From DQ towards DQG, one inequality at a time: triplet cyanonitrene (NCN), (6e, 6o)

The model geometry, chosen for the triplet, is linear, with these bond lengths in Å: each C–N 1.23. H is the Coulomb Hamiltonian of 6 electrons in the 6 natural orbitals of a ³B₁g CASSCF/def2-SVP solution, with 7 inner orbitals (4 ag, 3 b₁u) kept full. This finite model is defined by its integrals in double precision, and its lower bounds say nothing about the continuum.

Orbitals (D2h labels; main atomic weights):
1 (b₂u), 2 (b₃u): π(C–N); N 2p 51%, C 2p 49%
3 (b₂g), 4 (b₃g): nonbonding π; N 2p 99%
5 (b₂u), 6 (b₃u): π*(C–N); C 2p 52%, N 2p 48%

The determinant Φ with occupations |221100⟩ and unpaired spins up lies at −146.5193 hartree. E is H's lowest triplet eigenvalue, in millihartree (mEh) from there, and −E will be called the correlation energy. Starting from the DQ lower bound, how much does each short violated inequality of type G buy?

Energy bounds are rounded outwards (lower ones down, upper ones up). The gaps and percentages that follow come from the printed numbers.

⟨H⟩ is linear in the one- and two-electron density matrices (the moments), so its minimum under conditions that every state obeys is a lower bound, here certified in interval arithmetic. The minimizing moments are called the optimum. With annihilators a, occupations n = a†a and their total N, ⟨B†B⟩ ≥ 0 for any linear combination B of monomials aa (D), a†a† (Q) or a†a (G). With S_z = S = 1, the sum rules are ⟨X(N↑ − 4)⟩ = ⟨X(N↓ − 2)⟩ = ⟨XS₊⟩ = 0 for X = 1 or a†a.

Full CI (51 ³B₁g functions) gives a state Ψ with the leading weights |221100⟩ 0.874, |121110⟩ 0.034, |211101⟩ 0.034, |111111⟩ 0.013, |021120⟩ 0.0092, |201102⟩ 0.0092 and occupations 1.916, 1.916, 1.004, 1.004, 0.080, 0.080. Ψ proves E ≤ −133.82 and is numerically exact, so a lower bound's gap to that is its own slack. DQ gives E ≥ −514.2, a gap of 284% of the correlation energy, and DQG gives E ≥ −141.46 (5.7%, in 0.08 s). Each step below finds a few monomials that expose a violation in the last optimum, imposes the condition on all their combinations (a small block of its matrix), and minimizes again. Progress is given as a share of the way from DQ to DQG. Moments are uncertified, and those of the DQ optimum include the occupations 1.424, 1.424, 1.023, 1.023, 0.552, 0.552.

Step 1. The optimum violates G on orbitals 3, 4 [nonbonding π] and 5, 6 [π*(C–N)]. Take B₁ = a†₆↑a₅↑ and B₂ = a†₃↓a₄↓.
rounded mean of | Ψ | DQ
B₁†B₁ = n₅↑(1−n₆↑) = n₅↑ − n₅↑n₆↑ | 0.050 | 0.112
B₂†B₂ = (1−n₃↓)n₄↓ = n₄↓ − n₃↓n₄↓ | 0.029 | 0.000
B₁†B₂ = a†₅↑a₆↑a†₃↓a₄↓ = a†₃↓a†₅↑a₆↑a₄↓ | 0.006 | −0.271
In the last column B₂ has a mean square of about zero, which by Cauchy–Schwarz leaves no room for such a cross term. For B = B₁ + B₂, ⟨B†B⟩ = 0.112 + 0.000 − 2×0.271 = −0.430, against 0.091 in Ψ. Then E ≥ −512.8, up by 1.4, and 0.4% of the way.

Step 2. The optimum violates G on orbitals 2 [π(C–N)], 3, 4 [nonbonding π] and 5, 6 [π*(C–N)]. Take B₁ = a†₅↑a₄↑, B₂ = a†₂↓a₃↓ and B₃ = a†₃↑a₆↑.
rounded mean of | Ψ | after step 1
B₁†B₁ = n₄↑(1−n₅↑) = n₄↑ − n₄↑n₅↑ | 0.942 | 0.530
B₂†B₂ = (1−n₂↓)n₃↓ = n₃↓ − n₂↓n₃↓ | 0.035 | 0.398
B₃†B₃ = (1−n₃↑)n₆↑ = n₆↑ − n₃↑n₆↑ | 0.031 | 0.373
B₁†B₂ = a†₄↑a₅↑a†₂↓a₃↓ = a†₂↓a†₄↑a₅↑a₃↓ | 0.088 | 0.340
B₁†B₃ = a†₄↑a₅↑a†₃↑a₆↑ = −a†₃↑a†₄↑a₆↑a₅↑ | −0.038 | −0.280
B₂†B₃ = a†₃↓a₂↓a†₃↑a₆↑ = −a†₃↑a†₃↓a₆↑a₂↓ | −0.010 | 0.203
For B = B₁ − B₂ + B₃, the last column gives ⟨B†B⟩ = 0.530 + 0.398 + 0.373 − 2×0.340 − 2×0.280 − 2×0.203 = −0.345, against 0.776 in Ψ. Then E ≥ −512.6, up by 0.2, and 0.4% of the way.

Step 3. The optimum violates G on orbitals 2 [π(C–N)], 3, 4 [nonbonding π] and 5 [π*(C–N)]. Take B₁ = a†₅↑a₂↓ and B₂ = a†₄↑a₃↓.
rounded mean of | Ψ | after step 2
B₁†B₁ = n₂↓(1−n₅↑) = n₂↓ − n₂↓n₅↑ | 0.900 | 0.280
B₂†B₂ = n₃↓(1−n₄↑) = n₃↓ − n₃↓n₄↑ | 0.010 | 0.054
B₁†B₂ = a†₂↓a₅↑a†₄↑a₃↓ = −a†₂↓a†₄↑a₅↑a₃↓ | −0.088 | −0.325
In the last column the cross term's size exceeds the Cauchy–Schwarz limit √(0.280×0.054) = 0.123. For B = B₁ + B₂, ⟨B†B⟩ = 0.280 + 0.054 − 2×0.325 = −0.316, against 0.734 in Ψ. Then E ≥ −511.1, up by 1.5, and 0.8% of the way.

Step 4. The optimum violates G on orbitals 1, 2 [π(C–N)], 3, 4 [nonbonding π] and 6 [π*(C–N)]. Take B₁ = a†₄↓a₁↓, B₂ = a†₂↓a₃↓ and B₃ = a†₃↑a₆↑.
rounded mean of | Ψ | after step 3
B₁†B₁ = n₁↓(1−n₄↓) = n₁↓ − n₁↓n₄↓ | 0.938 | 0.493
B₂†B₂ = (1−n₂↓)n₃↓ = n₃↓ − n₂↓n₃↓ | 0.035 | 0.433
B₃†B₃ = (1−n₃↑)n₆↑ = n₆↑ − n₃↑n₆↑ | 0.031 | 0.382
B₁†B₂ = a†₁↓a₄↓a†₂↓a₃↓ = −a†₁↓a†₂↓a₄↓a₃↓ | −0.072 | −0.321
B₁†B₃ = a†₁↓a₄↓a†₃↑a₆↑ = a†₁↓a†₃↑a₆↑a₄↓ | 0.088 | 0.329
B₂†B₃ = a†₃↓a₂↓a†₃↑a₆↑ = −a†₃↑a†₃↓a₆↑a₂↓ | −0.010 | 0.228
For B = B₁ + B₂ − B₃, the last column gives ⟨B†B⟩ = 0.493 + 0.433 + 0.382 − 2×0.321 − 2×0.329 − 2×0.228 = −0.448, against 0.704 in Ψ. Then E ≥ −510.0, up by 1.1, and 1.1% of the way.

Step 5. The optimum violates G on orbitals 1, 2 [π(C–N)], 3, 4 [nonbonding π] and 6 [π*(C–N)]. Take B₁ = a†₄↑a₆↑, B₂ = a†₄↓a₂↓ and B₃ = a†₁↓a₃↓.
rounded mean of | Ψ | after step 4
B₁†B₁ = (1−n₄↑)n₆↑ = n₆↑ − n₄↑n₆↑ | 0.006 | 0.201
B₂†B₂ = n₂↓(1−n₄↓) = n₂↓ − n₂↓n₄↓ | 0.913 | 0.198
B₃†B₃ = (1−n₁↓)n₃↓ = n₃↓ − n₁↓n₃↓ | 0.010 | 0.166
B₁†B₂ = a†₆↑a₄↑a†₄↓a₂↓ = a†₄↓a†₆↑a₄↑a₂↓ | 0.033 | −0.154
B₁†B₃ = a†₆↑a₄↑a†₁↓a₃↓ = a†₁↓a†₆↑a₄↑a₃↓ | 0.004 | 0.121
B₂†B₃ = a†₂↓a₄↓a†₁↓a₃↓ = a†₁↓a†₂↓a₄↓a₃↓ | 0.072 | 0.141
For B = B₁ + B₂ − B₃, the last column gives ⟨B†B⟩ = 0.201 + 0.198 + 0.166 − 2×0.154 − 2×0.121 − 2×0.141 = −0.267, against 0.843 in Ψ. Then E ≥ −508.3, up by 1.7, and 1.6% of the way.

Step 6. The optimum violates G on orbitals 1, 2 [π(C–N)], 3, 4 [nonbonding π] and 5 [π*(C–N)]. Take B₁ = a†₂↓a₃↓, B₂ = a†₁↓a₄↓ and B₃ = a†₄↑a₅↑.
rounded mean of | Ψ | after step 5
B₁†B₁ = (1−n₂↓)n₃↓ = n₃↓ − n₂↓n₃↓ | 0.035 | 0.416
B₂†B₂ = (1−n₁↓)n₄↓ = n₄↓ − n₁↓n₄↓ | 0.035 | 0.391
B₃†B₃ = (1−n₄↑)n₅↑ = n₅↑ − n₄↑n₅↑ | 0.031 | 0.381
B₁†B₂ = a†₃↓a₂↓a†₁↓a₄↓ = −a†₁↓a†₃↓a₄↓a₂↓ | 0.024 | −0.282
B₁†B₃ = a†₃↓a₂↓a†₄↑a₅↑ = a†₃↓a†₄↑a₅↑a₂↓ | −0.015 | 0.237
B₂†B₃ = a†₄↓a₁↓a†₄↑a₅↑ = −a†₄↑a†₄↓a₅↑a₁↓ | −0.010 | 0.266
For B = B₁ + B₂ − B₃, the last column gives ⟨B†B⟩ = 0.416 + 0.391 + 0.381 − 2×0.282 − 2×0.237 − 2×0.266 = −0.382, against 0.199 in Ψ. Then E ≥ −506.5, up by 1.8, and 2.1% of the way.

Step 7. The optimum violates G on orbitals 3, 4 [nonbonding π]. Take B₁ = a†₃↑a₃↓ and B₂ = a†₄↑a₄↓.
rounded mean of | Ψ | after step 6
B₁†B₁ = (1−n₃↑)n₃↓ = n₃↓ − n₃↑n₃↓ | 0.023 | 0.090
B₂†B₂ = (1−n₄↑)n₄↓ = n₄↓ − n₄↑n₄↓ | 0.023 | 0.085
B₁†B₂ = a†₃↓a₃↑a†₄↑a₄↓ = a†₃↓a†₄↑a₄↓a₃↑ | 0.009 | −0.158
In the last column the cross term's size exceeds the Cauchy–Schwarz limit √(0.090×0.085) = 0.087. For B = B₁ + B₂, ⟨B†B⟩ = 0.090 + 0.085 − 2×0.158 = −0.141, against 0.064 in Ψ. Then E ≥ −505.7, up by 0.8, and 2.3% of the way.

Step 8. The optimum violates G on orbitals 1, 2 [π(C–N)]. Take B₁ = a†₁↑a₂↓ and B₂ = a†₂↑a₁↓.
rounded mean of | Ψ | after step 7
B₁†B₁ = (1−n₁↑)n₂↓ = n₂↓ − n₁↑n₂↓ | 0.018 | −0.004
B₂†B₂ = n₁↓(1−n₂↑) = n₁↓ − n₁↓n₂↑ | 0.018 | −0.014
B₁†B₂ = a†₂↓a₁↑a†₂↑a₁↓ = −a†₂↑a†₂↓a₁↓a₁↑ | −0.002 | 0.038
The last column's −0.014 for B₂ is already impossible, and the cross term makes it worse. For B = B₁ − B₂, ⟨B†B⟩ = −0.004 − 0.014 − 2×0.038 = −0.094, against 0.040 in Ψ. Then E ≥ −505.4, up by 0.3, and 2.4% of the way.

Step 9. The optimum violates G on orbitals 5, 6 [π*(C–N)]. For B = a†₆↑a₅↓, B†B = n₅↓(1−n₆↑) = n₅↓ − n₅↓n₆↑ has the mean 0.017 in Ψ, but −0.031 in that optimum. Then E ≥ −504.8, up by 0.6, and 2.5% of the way.

Step 10. The optimum violates G on orbitals 1 [π(C–N)], 3, 4 [nonbonding π] and 6 [π*(C–N)]. Take B₁ = a†₆↑a₄↓ and B₂ = a†₃↑a₁↓.
rounded mean of | Ψ | after step 9
B₁†B₁ = n₄↓(1−n₆↑) = n₄↓ − n₄↓n₆↑ | 0.025 | 0.243
B₂†B₂ = n₁↓(1−n₃↑) = n₁↓ − n₁↓n₃↑ | 0.021 | 0.184
B₁†B₂ = a†₄↓a₆↑a†₃↑a₁↓ = a†₃↑a†₄↓a₆↑a₁↓ | 0.015 | −0.239
In the last column the cross term's size exceeds the Cauchy–Schwarz limit √(0.243×0.184) = 0.211. For B = B₁ + B₂, ⟨B†B⟩ = 0.243 + 0.184 − 2×0.239 = −0.051, against 0.076 in Ψ. Then E ≥ −504.4, up by 0.4, and 2.6% of the way.

Some later steps, taken in the same way:
step | type | the block's lowest eigenvalue | E ≥ | of the way | gap over −E
15 | G | −0.045 | −499.5 | 3.9% | 273%
20 | G | −0.023 | −497.0 | 4.6% | 271%
30 | G | −0.016 | −493.0 | 5.7% | 268%
40 | G | −0.016 | −490.8 | 6.3% | 267%

At step 10, withdrawing the block of step 1, 2, 3, 4, 5, 6, 7, 8, 9 or 10 would cost under 0.1, 5.5, under 0.1, 4.1, 4.3, 2.5, 0.9, 0.5, 0.6 or 0.4 mEh. After step 40, the whole matrix still has an eigenvalue of −0.89 in G.